Two electrons in a hard sphere of radius 0.5

In atomic units two electrons have H = −½∇₁² − ½∇₂² + 1/r₁₂, in the continuum ball r < 0.5, with ψ = 0 at its wall. Enclose E, the lowest ³S level.

Bounds are rounded outwards (lower ones, floors and orbital energies down, and upper ones and Ritz values up). Gaps and differences come from the printed numbers.

Inside the ball 1/r₁₂ ≥ 1, which leaves independent electrons. Their orbitals, bounded by local energies and named as in hydrogen, put floors under the first levels. The last column is an estimate from above, from the largest basis below.
level | orbitals | their energies | floor | Ritz value
1 | 1s 2s | 19.73, 78.95 | 99.68 | 101.69
2 | 2p 3p | 40.38, 119.35 | 160.73 | 162.89
3 | 1s 3s | 19.73, 177.65 | 198.38 | 200.71
4 | 3d 4d | 66.43, 165.43 | 232.86 | 234.96
Given a floor ρ under level 2, Temple's inequality is E ≥ ⟨H⟩ − variance/(ρ − ⟨H⟩) for ⟨H⟩ < ρ. Lehmann's method optimizes it, and can use any later floor that exceeds the previous level's Ritz value, as at levels 2, 3 and 4.

Let x₁, x₂ and x₁₂ be the distances in units of the radius. Trial functions are (1 − x₁)(1 − x₂) times a polynomial Q in them.
Q = x₁ − x₂ has, in the unit ball, ⟨−½∇₁²⟩ = 13 and ⟨1/x₁₂⟩ = 49/33. In H these count 8 and 2 times, for both electrons. So ⟨H⟩ ≈ 104.000 + 2.970, and E ≤ 106.97. With variance 3101, Temple subtracts 3101/53.76: E ≥ 49.2, which is weaker than level 1's floor.
Q = −(x₁ − x₂) + 8(x₁² − x₂²) − 6(x₁³ − x₂³) + 2(x₁²x₂ − x₁x₂²) has ⟨−½∇₁²⟩ = 17097/1385 and ⟨1/x₁₂⟩ = 26971/18005. So ⟨H⟩ ≈ 98.755 + 2.996, and E ≤ 101.76. With variance 86.44, Temple subtracts 86.44/58.98: E ≥ 100.28.

All Q up to a given degree, with gaps relative to ⟨1/r₁₂⟩ ≈ 2.97:
degree | functions | level whose floor is used | Lehmann lower | Ritz upper | relative gap | seconds, given the integrals
1 | 1 | 2 | 49 | 107.0 | 20 | 0.005
2 | 3 | 2 | 68 | 106.6 | 13 | 0.01
3 | 7 | 2 | 101.08 | 101.739 | 0.22 | 0.01
4 | 13 | 4 | 101.49 | 101.736 | 0.083 | 0.01
5 | 22 | 4 | 101.6795 | 101.68145 | 6.6e-4 | 0.01
7 | 50 | 4 | 101.6812365 | 101.68124205 | 1.9e-6 | 0.02
9 | 95 | 4 | 101.681241669 | 101.6812416859 | 5.7e-9 | 0.02
11 | 161 | 2 | 101.6812416836 | 101.6812416854 | 6.1e-10 | 0.04
The first of these printed bounds to beat the floor 99.68 is at degree 3.

At degree 5, keeping only some powers of x₁₂, with the best Ritz value standing for E:
powers | functions | Lehmann | Ritz | E − Lehmann | Ritz − E
0 only | 9 | 101.670 | 101.694 | 0.011 | 0.013
0, 2, 4 | 14 | 101.6778 | 101.6825 | 0.0034 | 0.0013
0, 1 | 15 | 101.6794 | 101.68156 | 0.0018 | 3.2e-4

The best function's kinetic energy is 98.71 (uncertified). As the radius varies:
radius | lower | upper
0.3 | 279.1410 | 279.1411
0.4 | 157.9478 | 157.9479
0.5 | 101.6812 | 101.6813
0.6 | 71.0240 | 71.0241